Three strictly correlated dipoles in a row of two model atoms

On a continuous line, the density ρ is a sum of normalized peaks, with weights 1 for exp(−3|x|) and 2 for exp(−2|x − 3|). Pairs at distance d repel with w = 1/d³. V is the least mean repulsion of any plan, a joint distribution of the three positions with density ρ.

Bounds on the repulsion are rounded outwards (lower ones down, upper ones up), but the terms of a sum to the nearest. Gaps come from the printed numbers.

Let N(x) be the mean number to the left of x. For falling, convex w, Seidl's plan is optimal (Colombo, De Pascale and Di Marino): draw t uniformly from (0, 1), and put the dipoles where N(x) = t, t + 1 and t + 2. It keeps the count in every interval as steady as whole numbers allow. Here the dipoles' territories meet at x = 1.06 and 3.00.

To bound its energy, cut t into K equal slices. Since w is convex, a pair's mean repulsion in a slice is at least w at its mean distance (Jensen), and at most the chord of w there, drawn across all distances that the positions' ranges allow (w at the least, if they are unbounded). For K = 5, with the chords from unrounded positions:
t | ranges of the positions | mean positions | repulsion ≥ | ≤
0 to 0.2 | −∞ to −0.31, 1.06 to 2.20, 3.00 to 3.11 | −0.64, 1.78, 3.05 | 0.071 + 0.020 + 0.488 ≥ 0.57 | 1.67
0.2 to 0.4 | −0.31 to −0.08, 2.20 to 2.54, 3.11 to 3.26 | −0.179, 2.389, 3.180 | 0.059 + 0.026 + 2.021 ≥ 2.10 | 3.44
0.4 to 0.6 | −0.08 to 0.07, 2.54 to 2.74, 3.26 to 3.46 | 0.00, 2.65, 3.35 | 0.054 + 0.027 + 2.915 ≥ 2.99 | 4.70
0.6 to 0.8 | 0.07 to 0.30, 2.74 to 2.89, 3.46 to 3.80 | 0.173, 2.820, 3.612 | 0.054 + 0.025 + 2.013 ≥ 2.09 | 3.43
0.8 to 1 | 0.30 to 1.06, 2.89 to 3.00, 3.80 to ∞ | 0.56, 2.95, 4.30 | 0.073 + 0.019 + 0.406 ≥ 0.49 | 2.06

Averaging over the slices, with the last upper bound standing for V in gap/V:
K | V ≥ | V ≤ | gap/V | time
1 | 1.13 | no bound | – | <0.01 s
2 | 1.13 | 20.74 | 1120% | <0.01 s
5 | 1.648 | 3.060 | 81% | 0.02 s
20 | 1.743 | 1.823 | 4.6% | 0.06 s
100 | 1.7497 | 1.7533 | 0.21% | 0.3 s
500 | 1.750071 | 1.750243 | 0.0098% | 1 s

The dual certificate is the Kantorovich potential u, whose slope at x is the leftward force from the other dipoles when one is at x. With u(−∞) = 0, uncertified and from unrounded positions:
x | ρ | N(x) | the others | u′ | u
−1 | 0.075 | 0.025 | 1.3, 3.0 | 0.12 | 0.12
−0.5 | 0.34 | 0.112 | 1.9, 3.1 | 0.11 | 0.17
0 | 1.5 | 0.502 | 2.7, 3.3 | 0.08 | 0.22
0.5 | 0.35 | 0.895 | 2.9, 4.1 | 0.10 | 0.27
1 | 0.11 | 0.993 | 3.0, 5.5 | 0.20 | 0.34
1.5 | 0.12 | 1.044 | −0.8, 3.0 | 0.45 | 0.46
2 | 0.27 | 1.134 | −0.4, 3.1 | 2.19 | 1.01
2.5 | 0.74 | 1.368 | −0.1, 3.2 | 10.55 | 3.76
3 | 2.0 | 2.000 | 1.1, 7.8 | −0.21 | 8.11
3.5 | 0.74 | 2.632 | 0.1, 2.8 | −10.63 | 3.71
4 | 0.27 | 2.865 | 0.4, 2.9 | −2.28 | 0.91
4.5 | 0.10 | 2.950 | 0.7, 3.0 | −0.57 | 0.31
5 | 0.037 | 2.982 | 0.9, 3.0 | −0.19 | 0.14

Moving the peaks, with their shapes fixed (K = 200):
centres | V ≥ | V ≤
0, 1.5 | 2.6349 | 2.6362
0, 2.25 | 1.9114 | 1.9125
0, 4.5 | 1.68142 | 1.68232
0, 6 | 1.66707 | 1.66798